A particle in a floor plan of ten rectangles

· · A ·
B C D ·
E F G H
I · J ·

The columns are 4, 2, 2 and 2 wide, and the rows, from the top, 2, 3, 2 and 2 high. Bound the lowest eigenvalue λ of the continuum −∇² in the lettered region, with ψ = 0 on its walls. Where is the coarse lower bound's slack?

Bounds are rounded outwards (lower ones down, upper ones up). Gaps come from the printed bounds.

Enlarging the region lowers λ, so the enclosing 10×9 box gives λ ≥ π²(1/100 + 1/81) ≥ 0.2205. Rounding it into a disc of the same area 60 also lowers it (Faber–Krahn), so λ ≥ 2.4048²π/60 ≥ 0.3028. Along a wall-to-wall chord of length ℓ, the kinetic energy is at least π²/ℓ² per unit probability. Summed over the axis-parallel chords through a point, 1/ℓ² is 1/100 + 1/81 = 181/8100 in G; 1/81 + 1/64 = 145/5184 in D; 1/100 + 1/49 = 149/4900 in E; 1/64 + 1/49 = 113/3136 in B; 1/100 + 1/25 = 1/20 in F; 1/64 + 1/25 = 89/1600 in C; and no less in A, H, I and J. So λ ≥ 181π²/8100 ≥ 0.2205.

The inscribed 8×5 rectangle BCDEFG gives λ ≤ 89π²/1600 ≤ 0.5490. A better trial state mixes the normalized ground states of two rectangles, each extended by zero: u₁ on BCDEFG (8×5, level 0.5490) and u₂ on BEI (4×7, level 0.8183). Where they overlap, (∫uᵢuⱼ, ∫∇uᵢ·∇uⱼ) is (0.515, 0.184) for u₁u₂. These are rounded to the safe side, and ψ = 10u₁ + 3u₂ has ∫ψ² ≥ 139.9 and ∫|∇ψ|² ≤ 73.3047, so λ ≤ 0.5240.

Hersch's method gives each shared edge its own number p, and adds p∫ψ² over that edge to the energy on one side and −p∫ψ² on the other, which changes nothing in total. Each rectangle then separates into intervals with these Robin coefficients at their ends (∞ at walls), and λ is at least the lowest rectangle's level. The table gives each interval's two coefficients and its ground state, with rounded constants and coordinates measured within the rectangle, and adds up the exact levels, each rounded down.

rectangle | x ends: ground state | y ends: ground state | level ≥
A | (∞, ∞): sin(πx/2) | (−1.42, ∞): sinh(1.41(2−y)) | 2.467 − 1.988 = 0.479
B | (∞, 0.02): sin(0.405x) | (0.02, ∞): sin(0.536(3−y)) | 0.164 + 0.287 = 0.451
C | (−0.02, 0.32): cos(0.345x + 0.058) | (0.1, ∞): sin(0.580(3−y)) | 0.119 + 0.336 = 0.455
D | (−0.32, ∞): sin(0.501(2−x)) | (0.04, 1.42): sin(0.451(3−y) + 0.31) | 0.251 + 0.203 = 0.454
E | (∞, 0.24): sin(0.504x) | (0.6, −0.02): cos(0.444y − 0.93) | 0.253 + 0.197 = 0.450
F | (−0.24, 0.24): exp(−0.24x) | (∞, −0.1): sin(0.716y) | −0.058 + 0.512 = 0.454
G | (−0.24, 1.42): sin(0.370(2−x) + 0.26) | (1.42, −0.04): sin(0.562y + 0.38) | 0.137 + 0.315 = 0.452
H | (−1.42, ∞): sinh(1.41(2−x)) | (∞, ∞): sin(πy/2) | −1.988 + 2.467 = 0.479
I | (∞, ∞): sin(πx/4) | (∞, −0.6): sinh(0.395y) | 0.616 − 0.157 = 0.459
J | (∞, ∞): sin(πx/2) | (∞, −1.42): sinh(1.41y) | 2.467 − 1.988 = 0.479

Hence λ ≥ 0.450, set by E. Subdividing tightens this. Each row below uses the optimal p on its grid for the lower bound, and Rayleigh–Ritz with piecewise biquadratic functions for the upper one. Graded parts grow as 1:3:5:… from both ends.

parts per side | numbers p | functions | lower | upper | gap/upper | time
1 | 11 | 23 | 0.453 | 0.489 | 7.4% | 7 ms
2 equal | 62 | 125 | 0.462 | 0.482 | 4.1% | 20 ms
4 equal | 284 | 569 | 0.4705 | 0.4793 | 1.8% | 40 ms
8 equal | 1208 | 2417 | 0.4747 | 0.4786 | 0.81% | 0.1 s
8 graded | 1208 | 2417 | 0.4763 | 0.4783 | 0.42% | 90 ms
16 graded | 4976 | 9953 | 0.47761 | 0.47816 | 0.12% | 0.5 s

The certificate's 0.450 closes 84% of the gap between Faber–Krahn's 0.3028 and the upper bound 0.47816.

With undivided rectangles, the best p makes all 10 levels equal, and their Lagrange multipliers act as probabilities. On the best trial state the 10 inequalities have a total slack of 0.47816 − 0.453 ≈ 0.025. The shares, uncertified, are:

rectangle | multiplier | trial probability | slack
B | 27.3% | 30.8% | 2.4%
E | 26.6% | 25.6% | 53.7%
C | 21.4% | 21.4% | 2.0%
F | 11.6% | 11.1% | 6.8%
D | 5.4% | 5.0% | 7.6%
G | 3.5% | 3.0% | 15.1%
I | 3.9% | 2.9% | 10.0%
J | 0.1% | 0.1% | 0.9%
H | 0.1% | 0.1% | 0.7%
A | 0.1% | <0.1% | 0.8%